The saturation field of the spin-3/2 XXZ chain with single-ion anisotropy and biquadratic exchange

Each site n ∈ ℤ has a spin Sₙ of length 3/2 (ħ = 1), and

H = H₀ − h Sᶻ_total, with H₀ = Σₙ [SˣₙSˣₙ₊₁ + SʸₙSʸₙ₊₁ − 0.5 SᶻₙSᶻₙ₊₁ + 2 (Sᶻₙ)² − 0.2 (Sₙ·Sₙ₊₁)²].

Bracket h_sat, the least h at which the polarized state is a ground state.

Bounds and percentage ranges are rounded outwards (lower ends down, upper ends up). Excesses come from the printed numbers.

The polarized state has ⟨H₀⟩ = −0.5 × 9/4 + 2 × 9/4 − 0.2 × 81/16 = 2.3625 per site. A magnon (one spin lowered by a step) of momentum k costs h + T(k), with T(k) = −1.6 + 2.1 cos k.

With u = cos k, h + T = h + 2.1u − 1.6. This is h + 0.5 at k = 0 and h − 3.7 at k = π. Over all k, the largest root in h occurs at k = π. Below it a magnon lowers the energy, so h_sat ≥ h₁ = 3.7, where h + T = 2.1(u + 1).

N magnons that change H₀ by E prove h_sat ≥ −E/N. A site named twice is lowered twice. On Bloch sums of the magnon pairs S₁S₁, S₁S₂, S₁S₃ and S₁S₄ with momentum 0, H₀ changes by [[−1.6, 2.2√3, 0, 0], [2.2√3, −4.8, 2.1, 0], [0, 2.1, −3.2, 2.1], [0, 0, 2.1, −3.2]], with lowest level at most −8.1218, so h_sat ≥ 4.0609, above h₁. Each row below limits the span from the first magnon to the last, in sites, which cramps the larger N.

N | greatest span | states | momentum | mean span | h_sat ≥ | above h₁?
2 | 48 | 49 | 0 | 1.2 | 4.0839 | yes
3 | 24 | 325 | π | 2.5 | 4.1805 | yes
4 | 12 | 454 | 0 | 3.8 | 4.2363 | yes
5 | 8 | 478 | π | 4.8 | 4.2678 | yes
6 | 6 | 392 | 0 | 5.0 | 4.2020 | yes

The five magnons favour S₁S₂S₃S₄S₅ (13%), S₁S₂S₃S₅S₆ (4.4%) and S₁S₂S₄S₅S₆ (4.4%), with the rest spread over other configurations. A matrix-product state of bond dimension 16 has ⟨H₀⟩ ≤ −1.40398 and ⟨Sᶻ⟩ ≥ 0.65037 per site, which gives h_sat ≥ (2.3625 + 1.40398)/(1.5 − 0.65037) ≥ 4.4330.

From above, H is the sum of the translates of

K = Sˣ₁Sˣ₂ + Sʸ₁Sʸ₂ − (1/2) Sᶻ₁Sᶻ₂ + (Sᶻ₁)² + (Sᶻ₂)² − (1/5) (S₁·S₂)² − h[(1/2) (Sᶻ₁ + Sᶻ₂)],

whose polarized state lies below all its states with 1, 2, 3 and 4 magnons beyond h ≈ 3.700, 4.950, 4.142 and 2.475 respectively (no larger number needs more than the highest of these), so h_sat ≤ 4.950. Longer runs of sites, and added terms that cancel between translates, give these upper bounds:

cluster | equal shares | best terms added | excess over 4.4330 | time
S₁S₂ | 4.950 | 4.950 | 12% | 0.04 s
S₁S₂S₃ | 4.722 | 4.625 | 4.3% | 0.07 s
S₁…S₄ | 4.617 | 4.514 | 1.8% | 0.2 s

So 4.4330 ≤ h_sat ≤ 4.514, which exceeds h₁ by 19.8 to 22.0%. The lower bound comes from the matrix-product state, and the upper from the row S₁…S₄, by separate certificates that are not printed.

With coupling g on (Sₙ·Sₙ₊₁)², and 2, 3 and 4 magnons kept within spans of only 32, 16 and 10 sites, which can understate or hide their binding:

g | h₁ | reached at | from 2 to 4 magnons | best upper bound on S₁…S₄
−0.1 | 4.6 | k = π | 4.6051 (N = 2) | 4.6514
−0.3 | 2.8 | k = π | 4.1499 (N = 4) | 4.6743
−0.4 | 1.9 | k = π | 4.1659 (N = 4) | 4.8423
−0.6 | 0.1 | k = π | 4.3355 (N = 4) | 5.2458